Ising model on the strained honeycomb lattice, with J₁, J₂, J₃, W and h

The infinite strained honeycomb lattice has sites (0,0), (0,2), repeated with periods (1,3) and (−1,3), with metric R² = 4x² + y². Each site has a spin σ = ±1, and H = Σ J σᵢσⱼ + Σ W σᵢσⱼσₖ − Σ h σᵢ, counting each pair once, with couplings labelled by symmetry class. W acts on every image of the triangle (1,−1), (0,0), (2,0) (1 per site).

class | R² | example | pairs per site
1 | 4 | (0,0) to (0,2) | 1/2
2 | 5 | (1,−1) to (0,0) | 1
3 | 13 | (0,0) to (1,3) | 2

Bound the ground-state energy per site, E₀, for (J₁, J₂, J₃, W, h) = (4, 1, 1, 1, 8), (6, 1, 1, −2, 1) and (10, 9, 3, 2, 12).

With spatial averages M = ⟨σ⟩, C = ⟨σᵢσⱼ⟩ and T = ⟨σᵢσⱼσₖ⟩, the energy per site is E = (1/2)J₁C₁ + J₂C₂ + 2J₃C₃ + WT − hM. An inequality that holds in every state of a small cluster can be averaged over all the cluster's symmetry images. That makes it a linear constraint on these moments in any configuration, periodic or not. Below, a, b, c, … are the values on a cluster's sites, in order, and brackets give the classes of their pairs. Each step adds a constraint that the last optimum violates, and minimizes E again. The steps were picked from a wider search, with the final certificate known.

For (4, 1, 1, 1, 8), E = −8M + 2C₁ + C₂ + 2C₃ + T. Term by term, E ≥ −14 at the moments (M, C₁, C₂, C₃, T) = (1, −1, −1, −1, −1).
On the pair a (0,0), b (1,3) [in class 3], L₁ = ⟨(1−a)(1−b)⟩ = 1 − 2M + C₃ ≥ 0. It was −2 at the last optimum; now linear programming gives E ≥ −10 at (1, −1, −1, 1, −1).
On (0,0), (0,2) [in class 1], L₂ = ⟨(1−a)(1−b)⟩ = 1 − 2M + C₁ ≥ 0. It was −2; now E ≥ −6 at (1, 1, −1, 1, −1).
On (1,−1), (0,0) [in class 2], L₃ = ⟨(1−a)(1−b)⟩ = 1 − 2M + C₂ ≥ 0. It was −2, but (0, −1, −1, −1, −1) still reaches −6.
On the triangle a (1,−1), b (0,0), c (0,2) [bc in class 1; ab in 2; ac in 3], ⟨(a+b+c)²⟩ = 3 + 2C₁ + 2C₂ + 2C₃ ≥ 1, as the sum is odd, so L₄ = 1 + C₁ + C₂ + C₃ ≥ 0. It was −2; now E ≥ −16/3 at (1/3, −1/3, −1/3, −1/3, −1).
On a (−1,−1), b (1,−1), c (0,0), d (0,2), add these lines, whose means follow the arrows:
  −(a + b) − 2(c + d) → −6M
  2cd → 2C₁
  ac + bc → 2C₂
  2(ad + bd) → 4C₃
  2abc → 2T
Over 2⁴ states the least sum is −4, so L₅ = 2 − 3M + C₁ + C₂ + 2C₃ + T ≥ 0. It was −4/3; now E ≥ −24/5 at (3/5, 1/5, 1/5, 1/5, −1).
On (1,−1), (0,0), (2,0), add:
  −(b + c) → −2M
  −(ab + ac) → −2C₂
  2abc → 2T
Over 2³ states the least sum is −2, so L₆ = 1 − M − C₂ + T ≥ 0. It was −4/5; now E ≥ −9/2 at (1/2, 0, 0, 0, −1/2).
The certificate is E + 9/2 = (3/4)L₁ + (11/8)L₂ + (3/4)L₃ + (5/8)L₅ + (3/8)L₆, in which no term is negative. From above, a search of periodic cells suggests σ = −1 only at (0,0), (2,2), with periods (2,6), (−2,6) (8-site cell). Per cell 2 of 4, 4 of 8 and 8 of 16 pairs are antiparallel, which matches the optimum, so E₀ = −9/2.
Relative to the ordering energy (a uniformly random configuration’s energy minus this one’s), 9/2, the gap went 211%, 122%, 33%, 33%, 19%, 6.7%, 0, and dropping one constraint reopens it to 33% (L₁), 41% (L₂), 33% (L₃), 19% (L₅) or 6.7% (L₆). For general couplings the multipliers are (4J₃ + h − J₁ − 2J₂ − 3W)/4 on L₁, (3J₁ − 2J₂ − 4J₃ − 3W + h)/8 on L₂, (2J₂ + W + h − J₁ − 4J₃)/4 on L₃, (J₁ + 2J₂ + 4J₃ + 3W − h)/8 on L₅ and (5W + h − J₁ − 2J₂ − 4J₃)/8 on L₆. Varying h alone, the proof holds for 5 ≤ h ≤ 13. Below 5 the structure is beaten by σ = −1 only where y ≡ 0, 5 mod 6 (4-site cell), with moments (0, −1, 1, −1, 0). Above 13 it is beaten by σ = +1 everywhere, with moments (1, 1, 1, 1, 1).

For (6, 1, 1, −2, 1), E = −M + 3C₁ + C₂ + 2C₃ − 2T. With L₁ to L₆, E ≥ −6 at (0, −1, 1, −1, 1).
On the sites of L₆, add:
  b + c → 2M
  −(ab + ac) → −2C₂
  −2abc → −2T
Over 2³ states the least sum is −2, so L₇ = 1 + M − C₂ − T ≥ 0. It was −1; now E ≥ −5 at (1/5, −3/5, 1/5, −3/5, 1).
On a (1,−1), b (0,0), c (2,0), d (0,2), e (2,2), add:
  −(b + c) − 2(d + e) → −6M
  2(bd + ce) → 4C₁
  ab + ac → 2C₂
  2(ad + ae) → 4C₃
  2de − 2bc → 0, in a further class 4, with R² = 16
  −2abc → −2T
Over 2⁵ states the least sum is −6, so L₈ = 3 − 3M + 2C₁ + C₂ + 2C₃ − T ≥ 0. It was −4/5, but (0, −1, 0, 0, 1) still reaches −5.
On a (−1,−1), b (1,−1), c (0,0), d (2,0), e (0,2), f (2,2), g (−1,3), k (1,3), add:
  2df + ce → 3C₁
  −(bc + ek) → −2C₂
  −(be + ck) → −2C₃
  bk − ag → 0, in a further class 4′, with R² = 16
  −(abc + egk) − 2(bcd + efk) → −6T
Over 2⁸ states the least sum is −7, so L₉ = 7 + 3C₁ − 2C₂ − 2C₃ − 6T ≥ 0. It was −2; now E ≥ −14/3 at (0, −1, 1/3, −1/3, 2/3).
The certificate is E + 14/3 = (1/6)L₂ + (3/2)L₄ + (7/12)L₇ + (5/12)L₈ + (1/6)L₉. Take σ = −1 only where 9x − y ≡ 0, 4, 10, 18, 22, 30 mod 36 (12-site cell). Per cell 6 of 6, 4 of 12 and 16 of 24 pairs are antiparallel, which matches the optimum, so E₀ = −14/3.
Relative to the ordering energy, 14/3, the gap went 29%, 7.1%, 7.1%, 0, and dropping one constraint reopens it to 50% (L₄), 9.5% (L₇), 7.1% (L₈) or 7.1% (L₉). Dropping just L₂ costs nothing. For general couplings the multipliers are (3J₁ − 5J₂ − 2J₃ + 5W)/6 on L₂, (J₁ + W − h)/2 on L₄, (3J₁ − 14J₂ + 16J₃ + 5W − 3h)/12 on L₇, (2J₂ + 8J₃ + 3h − 3J₁ − 5W)/12 on L₈ and (J₂ − 2J₃ − W)/6 on L₉. Varying h alone, the proof holds for −2/3 ≤ h ≤ 10/3.

For (10, 9, 3, 2, 12), E = −12M + 5C₁ + 9C₂ + 6C₃ + 2T. With L₁ to L₉, E ≥ −78/7 at (1/7, −5/7, −5/7, 3/7, −1).
On the sites of L₆, add:
  b + c → 2M
  ab + ac → 2C₂
  2abc → 2T
Over 2³ states the least sum is −2, so L₁₀ = 1 + M + C₂ + T ≥ 0. It was −4/7; now E ≥ −54/5 at (1/5, −3/5, −3/5, 1/5, −3/5).
On a cluster of 11 sites, optimized weights (not listed), checked on all 2¹¹ states, give L₁₁ = 58 − 50M + 33C₁ + 49C₂ + 36C₃ + 18T ≥ 0. It was −24/5; now E ≥ −21/2 at (1/4, −1/2, −1/2, 0, −1/4).
The certificate is E + 21/2 = (1/16)L₂ + (49/16)L₃ + 2L₄ + (7/8)L₅ + (1/16)L₁₁. Take σ = −1 only where 6x + y ≡ 0, 3, 11, 14, 15, 23 mod 24 (16-site cell). Per cell 6 of 8, 12 of 16 and 16 of 32 pairs are antiparallel, which matches the optimum, so E₀ = −21/2.
Relative to the ordering energy, 21/2, the gap went 6.1%, 2.9%, 0, and dropping one constraint reopens it to 0.43% (L₂), 26% (L₃), 9.3% (L₄), 3.7% (L₅) or 2.9% (L₁₁). The simpler choice of σ = −1 only where x ≡ 0 mod 2 (4-site cell) has moments (0, 1, −1, −1, 0), so the certificate's nonzero terms are L₂ = 2 and L₁₁ = 6, and it lies (1/16)·2 + (1/16)·6 = 1/2 above the lower bound.

The searches whose results were kept took 2 s.